Delsarte–Yudin bounds for 61 axes on ℝP² with the soft-core repulsion 1/(1 + (r/0.5)⁶)

N = 61 undirected axes in ℝ³ act as classical particles. Two at an angle θ have the distance r = sin θ. The energy E sums 1/(1 + (r/0.5)⁶) over all 1830 pairs, and E₀ is its minimum. Particles may coincide.

Bounds are rounded outwards (lower ones down, upper ones up). Gaps and the slack on the trial come from the printed bounds, and shares of the slack are rounded so that they add up.

Write 1/(1 + (r/0.5)⁶) as f(t), with t = cos²θ. The zonal polynomials of ℝP² are P₁ = (3t − 1)/2, P₂ = (35t² − 30t + 3)/8, P₃ = (231t³ − 315t² + 105t − 5)/16, P₄ = (6435t⁴ − 12012t³ + 6930t² − 1260t + 35)/128, P₅ = (46189t⁵ − 109395t⁴ + 90090t³ − 30030t² + 3465t − 63)/256, … By the addition theorem, each structure factor S_k = 1 + (2/61) Σ_pairs P_k(t) is a sum of squares. For h = Σ c_k P_k,
E = 1860.5 c₀ − 30.5 h(1) + Σ_pairs (f − h) + 30.5 Σ_(k≥1) c_k S_k,
so E₀ ≥ 1860.5 c₀ − 30.5 h(1) if h ≤ f and c₁, c₂, … ≥ 0. Numerically f = 0.174 + 0.542 P₁ + 0.398 P₂ + 0.0927 P₃ − 0.0904 P₄ − 0.109 P₅ − 0.0496 P₆ + … The negative P₄ term rules out h = f.

Linear programs find h, and interval arithmetic proves h ≤ f. The dual optimum (uncertified) gives a particle w partners at each contact point t, and its first negative S_k shows the least degree worth trying next.
degree | t (w) with w ≥ 0.01 | f(t) | lower bound | next S_k ≤ −0.002 (k ≤ 30) | seconds
1 | 0.322 (60) | 0.048 | 87 | S₂ = −22 | 0.03
2 | 0 (26.6), 0.579 (33.4) | 0.015, 0.173 | 189.0 | S₃ = −18 | 0.04
3 | 0.063 (30.7), 0.533 (25.4), 1 (3.9) | 0.019, 0.133, 1 | 238.23 | S₆ = −6.9 | 0.04
6 | 0 (9.8), 0.105 (21.8), 0.537 (24.5), 1 (3.9) | 0.015, 0.021, 0.136, 1 | 239.20 | S₇ = −2.6 | 0.06
8 | 0.023 (18.7), 0.151 (13.1), 0.533 (24.3), 1 (4) | 0.016, 0.025, 0.133, 1 | 239.54 | S₁₀ = −1.6 | 0.07
11 | 0 (4.1), 0.035 (15.9), 0.159 (11.8), 0.534 (24.2), 1 (4) | 0.015, 0.017, 0.026, 0.134, 1 | 239.56 | S₁₅ = −3.5 | 0.07
15 | 0.014 (12.2), 0.055 (8.6), 0.162 (11), 0.533 (24.2), 1 (4) | 0.016, 0.018, 0.026, 0.133, 1 | 239.56 | S₂₃ = −0.39 | 0.07
23 | 0.013 (11.8), 0.05 (7.5), 0.076 (1.6), 0.162 (10.8), 0.533 (24.2), 1 (4) | 0.016, 0.018, 0.019, 0.026, 0.133, 1 | 239.56 | – | 0.06

The best of 300 descents puts the particles on 13 sites, to within r = 0.02: 1 site holding 6, 7 sites holding 5 and 5 sites holding 4. Between sites t runs from 0.0003 to 0.637. Its S_k start 0.00047, 0.011, 0.10, 7.9, 11, 0.77. Its verified energy gives 239.56 ≤ E₀ ≤ 242.98. Random positions average 318.08, so the correlation energy (the amount that the upper bound saves) is 75.10. Relative to the correlation energy, the gap is 208% at degree 1, 72% at 2, 6.3% at 3, 5.0% at 6, 4.6% at 8, 4.6% at 11, 4.6% at 15 and 4.6% at 23.

A short certificate is exactly
h = 0.14495 + 0.4365 P₁ + 0.3149 P₂ + 0.0981 P₃ + 0.0055 P₆,
with h ≤ f proved on 19 subintervals. It has h(1) = 0.99995 against f(1) = 1, so E₀ ≥ 239.18. Its slack on the trial is 3.80. From unrounded values, the S_k supply 14.2% of that, including S₂ (2.8%), S₃ (7.8%) and S₆ (3.4%). The table shares out the rest, assigning the trial's pairs to the nearest local minimum of f − h.
t | P₁, P₂, P₃, P₆ | f | h | pairs | share of slack
0 | −0.5, 0.375, −0.313, 0.226 | 0.01538 | 0.01537 | 338 | 1.4%
0.104 | −0.344, 0.032, 0.173, −0.132 | 0.02126 | 0.02125 | 595 | 5.7%
0.537 | 0.306, −0.377, −0.23, −0.177 | 0.13601 | 0.13600 | 782 | 78.5%
1 | 1, 1, 1, 1 | 1.00000 | 0.99995 | 115 | 0.2%

The same h gives E₀ ≥ 0.072475N² − 0.499975N for every N.
N | lower | trial's sites × occupancy | upper
59 | 222.78 | 1×6 + 7×5 + 3×4 + 2×3 | 226.87
60 | 230.91 | 1×6 + 7×5 + 4×4 + 1×3 | 234.69
61 | 239.18 | 1×6 + 7×5 + 5×4 | 242.98
62 | 247.59 | 2×6 + 7×5 + 3×4 + 1×3 | 251.98
63 | 256.15 | 8×6 + 3×5 | 259.45

Must particles come close? If all pairs have r ≥ r₀, h ≤ f is only needed there, and degree 30 gives E ≥ 239.75 for r₀ = 0.02, E ≥ 241.02 for r₀ = 0.05 and E ≥ 248.51 for r₀ = 0.1. The last exceeds the upper bound, so every ground state has a pair with r < 0.1.